Replacing the long-range repulsion in a C₁₂H₁₂ non-Kekulé diradical with one square by a short-range lower bound

The molecule is C₁₂H₁₂, with the SMILES [CH2]C(=CC=CC=C)C1=C([CH2])C=C1. Its 12 carbons, numbered in that order, have one π orbital each, and the 12 bonds are 1–2–…–7, 8–9–10, 11–12, 2–8, 8–12 and 9–11. The Hamiltonian is H = −t Σ hᵢⱼ + U Σ nᵢ↑nᵢ↓ + Σ Vᵢⱼ(nᵢ − 1)(nⱼ − 1), where hᵢⱼ = Σσ (c†ᵢσ cⱼσ + h.c.) hops along a bond. Here t = 2.4 eV and U = 11.26 eV. The geometry is idealized as flat, with bonds of 1.4 Å, regular rings, radial bonds from the rings and 120° angles in the chains; 8–2–3–4, 1–2–8–12, 2–3–4–5, 3–4–5–6 and 4–5–6–7 are trans. The last sum has each pair of atoms once. At r Å apart, Vᵢⱼ is Ohno's form U/√(1 + (Ur/14.4)²) rounded to 0.01 eV, which at the shortest distances gives 7.59 eV at 1.40 Å, 6.11 eV at 1.98 Å and 5.25 eV at 2.425 Å.

E₀ is the lowest energy of this finite Pariser–Parr–Pople model with 12 π electrons. How much of the repulsion can a short-range model keep, while staying below it as an operator?

Bounds are rounded outwards (lower ones down, upper ones up), and the uniform repulsion W is rounded down. Errors come from the printed numbers.

Up to one-body terms the repulsion is ½Σᵢⱼ Vᵢⱼnᵢnⱼ, with Vᵢᵢ = U. Some of its rows are:
atom 1: 11.26, 7.59, 5.25, 4.68, 3.28, 2.77, 2.20, 5.25, 4.30, 4.06, 3.24, 3.60
atom 2: 7.59, 11.26, 7.59, 5.25, 3.67, 2.87, 2.31, 7.59, 4.99, 3.98, 3.98, 4.99
atom 3: 5.25, 7.59, 11.26, 7.59, 5.25, 3.67, 2.87, 5.25, 3.60, 2.93, 3.24, 4.30
atom 4: 4.68, 5.25, 7.59, 11.26, 7.59, 5.25, 3.67, 3.67, 2.79, 2.44, 2.50, 3.08
atom 5: 3.28, 3.67, 5.25, 7.59, 11.26, 7.59, 5.25, 2.87, 2.27, 2.00, 2.13, 2.60
atom 6: 2.77, 2.87, 3.67, 5.25, 7.59, 11.26, 7.59, 2.31, 1.91, 1.74, 1.79, 2.10

Put xᵢ = nᵢ − 1, so that Σxᵢ = 0; all eigenvalues below are on such neutral vectors. If V − W is positive semidefinite on them, dropping ½x·(V − W)x can only lower the energy. This is Onsager's argument, and it leaves the repulsion W and a one-body potential. The simpler model's ground state, tried in the full H, also gives an upper bound. A uniform on-site W can be as large as V's least eigenvalue, 1.703 eV, whose charge pattern is (0.15, −0.47, 0.23, −0.10, 0.02, 0.002, −0.01, 0.56, −0.44, 0.13, 0.25, −0.31). With W = 1.7 eV, the dropped term's mean in H's numerical ground state is spread over V's eigenvectors as follows.

eigenvalue v | ⟨x²⟩ along it | ½(v − 1.7)⟨x²⟩
1.703 | 0.6007 | 0.001
2.247 | 0.6094 | 0.167
2.565 | 0.5782 | 0.250
3.202 | 0.5205 | 0.391
3.644 | 0.5019 | 0.488
4.673 | 0.3564 | 0.530
5.168 | 0.3076 | 0.533
7.848 | 0.1697 | 0.522
8.977 | 0.1884 | 0.685
13.780 | 0.0930 | 0.562
23.731 | 0.0311 | 0.343

A small semidefinite program then chooses, for each of three ranges, a W that is positive semidefinite on neutral vectors and makes that mean nearly least, and V − W ⪰ 0 is checked exactly after rounding. The longest-ranged W is not shown. The table has each entry where some W isn't 0.

atom or pair | V | W on-site | W up to one bond
1 | 11.26 | 4.19 | 5.05
2 | 11.26 | 0.64 | 3.89
3 | 11.26 | 2.72 | 4.17
4 | 11.26 | 1.51 | 3.73
5 | 11.26 | 3.12 | 3.43
6 | 11.26 | 1.18 | 4.22
7 | 11.26 | 5.26 | 6.54
8 | 11.26 | 1.70 | 3.33
9 | 11.26 | 0.40 | 3.49
10 | 11.26 | 5.19 | 6.27
11 | 11.26 | 3.02 | 4.67
12 | 11.26 | 2.07 | 5.27
1–2 | 7.59 | 0 | 1.21
2–3 | 7.59 | 0 | 1.29
2–8 | 7.59 | 0 | 1.05
3–4 | 7.59 | 0 | 1.15
4–5 | 7.59 | 0 | 0.86
5–6 | 7.59 | 0 | 0.68
6–7 | 7.59 | 0 | 2.06
8–9 | 7.59 | 0 | 0.61
8–12 | 7.59 | 0 | 1.02
9–10 | 7.59 | 0 | 1.79
9–11 | 7.59 | 0 | 0.69
11–12 | 7.59 | 0 | 1.86

Each interacting model's energy is certified by Barta's inequality in Lieb's cone of spin-reflection-positive states, in about 17 s. The best determinant found, with Sᶻ = 1, gives −22.700 eV, which is 1.422 eV above the last row's upper bound. Errors are measured from that bound, as shares of this correlation energy.

W | largest eigenvalue of V − W | dropped term's mean in H's state | Σ⟨nᵢ↑nᵢ↓⟩ in the simpler model | E₀ ≥ | E₀ ≤ | lower bound's error
none (Hartree) | 23.73 | 7.834 | degenerate | −34.025 | – | 696%
uniform on-site | 22.03 | 4.472 | 2.49 | −29.504 | −22.922 | 378%
on-site | 21.30 | 3.082 | 2.28 | −27.769 | −23.363 | 256%
up to one bond | 17.15 | 1.494 | 2.15 | −25.787 | −23.909 | 117%
up to two bonds | 8.99 | 0.648 | 2.05 | −24.807 | −24.081 | 48%
all of V | 0.00 | 0.000 | 1.98 | −24.123 | −24.122 | –

Cutting V off in the fluctuations x, while keeping the one-body potential, isn't safe. Taking U alone or U and the bonds' Vᵢⱼ as W leaves least eigenvalues of −9.56 and −10.71 eV in V − W, and gives energies of about −14.062 and −30.289 eV, the first of which is above E₀.